CH⁶⁺ at a bond length of 1, 5fπ state: a lower bound for an excited state, by cutting at its nodes

An electron moves around two fixed nuclei on the z axis: A, of charge 6, at z = −0.5, and B, of charge 1, at z = 0.5. Its distances are a from A and b from B. In atomic units, without the constant Coulomb energy between A and B,
  H = −∇²/2 + V, with V = −6/a − 1/b.
Use the prolate spheroidal coordinates λ = a + b and μ = a − b, and let p = λ² − μ², so that λ ≥ 1, −1 ≤ μ ≤ 1 and V = 10μ/p − 14λ/p. The eigenfunctions with angular momentum 1 about the axis can be taken to be (x + iy) times a function of λ times a function of μ. E is the energy of the one with one node in λ and two nodes in μ, named here by its united-atom limit. Numerically, E ≈ −0.990479 (computed). The task is to prove E ≥ −0.994 without a basis set.

With the factor x + iy taken out, 0.5p(H + 0.994) acts as the sum of
  L = −(λ² − 1)∂²/∂λ² − 4λ∂/∂λ + 0.497λ² − 7λ and
  M = −(1 − μ²)∂²/∂μ² + 4μ∂/∂μ + 5μ − 0.497μ².
Let F be L's eigenvalue with one node, and G be M's with two nodes. If −0.994 is replaced by a higher energy, F + G falls, because p > 0, and it vanishes at E. So the claim is that F + G ≥ 0. Numerically F ≈ −9.9134 and G ≈ 9.9735, so the two lower bounds can afford to lose 0.0601 between them.

To bound an eigenvalue with n nodes, cut the range at any n points. Vanishing there is n conditions, so by the min–max principle the eigenvalue is at least the lowest of the pieces' own lowest eigenvalues, for functions that vanish at the cuts. Nothing is lost if the cuts are at the true nodes. By Barta's inequality, a piece's lowest eigenvalue is at least the infimum of w = Lφ/φ, or Mφ/φ, for any smooth φ that is positive inside it. Take φ to be exp(−S) times a factor that vanishes at the cuts, with separate coefficients in S on each piece. Each round works on one variable, and first tries moving its cuts, if any are free to move. If there are none, or that wins back too little of the loss, it adds a term instead. The terms to try are drawn at random from a short list. They are judged by the total over the pieces, since moving the cuts can share out a gain. Optimized values are only computed. The losses come from the printed numbers, as does the final percentage, which is rounded up.

A hydrogen-like 5f orbital with this energy has its radial node at r ≈ 2.84. At that distance from the axis in the midplane, λ = √(1 + 4r²), so first cut at λ = 5.8.
On 1 ≤ λ ≤ 5.8, with φ = (5.8 − λ) exp(−αλ),
  w = −α²(λ² − 1) + (4α − 7)λ + 0.497λ² − 2α(λ² − 1)/(5.8 − λ) + 4λ/(5.8 − λ).
The best choice is α ≈ 0.154, for which inf w ≈ −11.95.
On λ ≥ 5.8, with φ = (λ − 5.8) exp(−αλ),
  w = −α²(λ² − 1) + (4α − 7)λ + 0.497λ² + 2α(λ² − 1)/(λ − 5.8) − 4λ/(λ − 5.8).
The best choice is α ≈ 0.494, for which inf w ≈ −11.10.

First cut μ at the nodes of the united atom's spherical harmonic, μ = −0.45 and 0.45. With only μ in S, some piece has no bound (computed), so include μ² too.
On −1 ≤ μ ≤ −0.45, with φ = (−0.45 − μ) exp(−αμ − βμ²),
  w = 2β(1 − μ²) + (5 − 4α)μ − (8β + 0.497)μ² − 2α(1 − μ²)/(−0.45 − μ) − 4μ/(−0.45 − μ) − 4βμ(1 − μ²)/(−0.45 − μ) − (1 − μ²)(α + 2βμ)².
The best choice is α ≈ 1.18 and β ≈ 0.102, for which inf w ≈ 5.7.
On −0.45 ≤ μ ≤ 0.45, with φ = (0.45 + μ)(0.45 − μ) exp(−αμ − βμ²),
  w = 2β(1 − μ²) + (5 − 4α)μ − (8β + 0.497)μ² − (10μ² − 2)/((0.45 + μ)(0.45 − μ)) − 4αμ(1 − μ²)/((0.45 + μ)(0.45 − μ)) − 8βμ²(1 − μ²)/((0.45 + μ)(0.45 − μ)) − (1 − μ²)(α + 2βμ)².
The best choice is α ≈ 0.142 and β ≈ −0.178, for which inf w ≈ 9.4.
On 0.45 ≤ μ ≤ 1, with φ = (μ − 0.45) exp(−αμ − βμ²),
  w = 2β(1 − μ²) + (5 − 4α)μ − (8β + 0.497)μ² + 2α(1 − μ²)/(μ − 0.45) + 4μ/(μ − 0.45) + 4βμ(1 − μ²)/(μ − 0.45) − (1 − μ²)(α + 2βμ)².
The best choice is α ≈ −1.32 and β ≈ 0.424, for which inf w ≈ 13.7.

Round 1. The bounds lose 2.0 on F and 4.3 on G, so work on G. The lowest piece is −1 ≤ μ ≤ −0.45. A piece's level rises as it shrinks, so adjust the cuts numerically, towards equal bounds. Rounded, the new cuts are at μ = −0.5896 and 0.2614, and inf w on the pieces is 9.924, 9.924 and 9.925.

Round 2. The bounds lose 2.0 on F and 0.050 on G, so work on F. An attempt to move the cut gains little. The piece whose bound is furthest below its own computed level is λ ≥ 5.8, where the best S is about 0.5λ, for which w is 34.1, −8.1, −11.0, 5.0 and 103.7 at λ = 6, 7.4, 10.1, 16.7 and 29.9. Try another term in S:
  term | inf w on each piece
  1/λ | −11.12, −9.56
  ln(λ) | −10.29, −9.15
  ln(1 + λ) | −10.45, −9.34
Keep ln(λ), which has the highest total, so that S = αλ + β ln(λ).

Round 3. The bounds lose 0.38 on F and 0.050 on G, so work on F. The lowest piece is 1 ≤ λ ≤ 5.8. A piece's level rises as it shrinks, so adjust the cut numerically, towards equal bounds. Rounded, the new cut is at λ = 5.616, and inf w on the pieces is −9.946 and −9.945.

Round 4. The bounds lose 0.033 on F and 0.050 on G, so work on G. An attempt to move the cuts gains little. The piece whose bound is furthest below its own computed level is 0.2614 ≤ μ ≤ 1, where the best S is about −0.4976μ + 0.248μ², for which w is 16.857, 10.150, 9.929, 9.984 and 9.966 at μ = 0.3, 0.46, 0.63, 0.79 and 0.94. Try another term in S:
  term | inf w on each piece
  1/(2 + μ) | 9.957, 9.924, 10.002
  ln(2 − μ) | 9.961, 9.925, 9.988
  ln(2 + μ) | 9.958, 9.925, 10.001
Keep 1/(2 + μ), whose unrounded total is as high as any, so that S = αμ + βμ² + γ/(2 + μ).

Round 5. The bounds lose 0.033 on F and 0.050 on G, so work on G. The lowest piece is −0.5896 ≤ μ ≤ 0.2614. A piece's level rises as it shrinks, so adjust the cuts numerically, towards equal bounds. Rounded, the new cuts are at μ = −0.58991 and 0.2593, and inf w on the pieces is 9.9698, 9.9703 and 9.9699.

The bounds are now about −9.9462 and 9.9698, whose sum is safely positive. So it is enough to prove F ≥ −9.96 and G ≥ 9.96. On each piece, try subsets of the terms, and keep the fewest that leave room for rounding. Round their coefficients one at a time, optimizing the rest again. With these rounded coefficients, each piece's inequality is one for a polynomial on an interval, and is proved by Bernstein subdivision:
  1 ≤ λ ≤ 5.616: φ = (5.616 − λ) exp(−S) with S = 0.673λ − 1.75 ln(λ) gives w ≥ −9.96
  λ ≥ 5.616: φ = (λ − 5.616) exp(−S) with S = 0.698λ − 1.85 ln(λ) gives w ≥ −9.96
  −1 ≤ μ ≤ −0.58991: φ = (−0.58991 − μ) exp(−S) with S = 2.398μ + 0.73μ² − 0.5/(2 + μ) gives w ≥ 9.96
  −0.58991 ≤ μ ≤ 0.2593: φ = (0.2593 − μ)(0.58991 + μ) exp(−S) with S = 0.625μ − 0.007μ² gives w ≥ 9.96
  0.2593 ≤ μ ≤ 1: φ = (μ − 0.2593) exp(−S) with S = 1.312μ − 0.17μ² + 9/(2 + μ) gives w ≥ 9.96
Hence F + G ≥ 0, and E ≥ −0.994, which is within 0.36% of the computed E.